Ground state of 5 logarithmic charges on the real line beside 1 fixed charge

5 classical unit charges move on the real line, with the pair energy −ln|x − x′|. Each also has the energy U(x) = x²/2 − 3x − (1/2) ln|x|, from a displaced harmonic trap and a charge 1/2 fixed at 0. Find the lowest energy E₀, and how many charges lie on each side of 0.

Bounds, including the cost of any other n, are rounded outwards (lower ones down, upper ones up). Gaps come from the printed bounds.

With the order fixed, and the number n of charges left of 0, every term is convex, so the energy lies above its tangent plane and a stationary point is that sector's minimum. Following Stieltjes, let y = Π(x − x_i). The force on x_i from the other mobile charges is y″/(2y′), and must equal U′ = x − 3 − (1/2)/x. So xy″ + (−2x² + 6x + 1)y′ vanishes at all 5 zeros of y, and is a multiple of y. The leading power fixes the factor as −10x + λ, with λ still free.

Moving −10xy to the left leaves a tridiagonal eigenvalue problem for λ:
1 ↦ 10x
x ↦ 8x² + 6x + 1
x² ↦ 6x³ + 12x² + 4x
x³ ↦ 4x⁴ + 18x³ + 9x²
x⁴ ↦ 2x⁵ + 24x⁴ + 16x³
x⁵ ↦ 30x⁵ + 25x⁴
The leading minors of λ minus this matrix, by the three-term recursion, are
λ
λ² − 6λ − 10
λ³ − 18λ² + 30λ + 120
λ⁴ − 36λ³ + 300λ² − 96λ − 1620
λ⁵ − 60λ⁴ + 1100λ³ − 6144λ² − 1236λ + 31200
λ⁶ − 90λ⁵ + 2850λ⁴ − 37344λ³ + 168084λ² + 73080λ − 855000

The last has 6 real roots. Each gives a y with a different n, as isolating its zeros in interval arithmetic shows, so every sector is covered. Σx and E use the unrounded zeros.
λ | Σx | zeros | n | E, at least
−1.984 | 15.992 | 1.264, 2.261, 3.185, 4.12, 5.163 | 0 | −25.692809
2.778 | 13.611 | −0.245, 1.929, 2.957, 3.946, 5.024 | 1 | −23.5099
9.41 | 10.295 | −0.605, −0.116, 2.548, 3.661, 4.807 | 2 | −18.3005
17.334 | 6.333 | −0.928, −0.371, −0.071, 3.207, 4.496 | 3 | −9.7103
26.301 | 1.85 | −1.218, −0.636, −0.258, −0.049, 4.011 | 4 | 2.5450
36.161 | −3.08 | −1.483, −0.891, −0.476, −0.194, −0.037 | 5 | 18.8060
Each sector attains its E, so −25.692809 ≤ E₀ ≤ −25.692808, with n = 0. Any other n costs at least 2.1 more. For n = 0, y ≈ x⁵ − 15.99x⁴ + 97.63x³ − 282.5x² + 384.0x − 193.6.

Cluster bounds, for comparison. Averaging over all subsets of m charges, E is 20/(m(m − 1)) times the mean energy of a subset in the weaker field tU, with t = (m − 1)/4. The same equation gives a subset's minimum. The last column is the gap per pair, relative to the unit coupling.
m | t | best positions | minimum | factor | lower bound | gap
2 | 1/4 | 1.819, 4.566 | −3.04424 | 10 | −30.443 | 48%
3 | 1/2 | 1.525, 3.183, 4.879 | −8.35029 | 10/3 | −27.835 | 21%
4 | 3/4 | 1.367, 2.598, 3.774, 5.05 | −15.91207 | 5/3 | −26.521 | 8.3%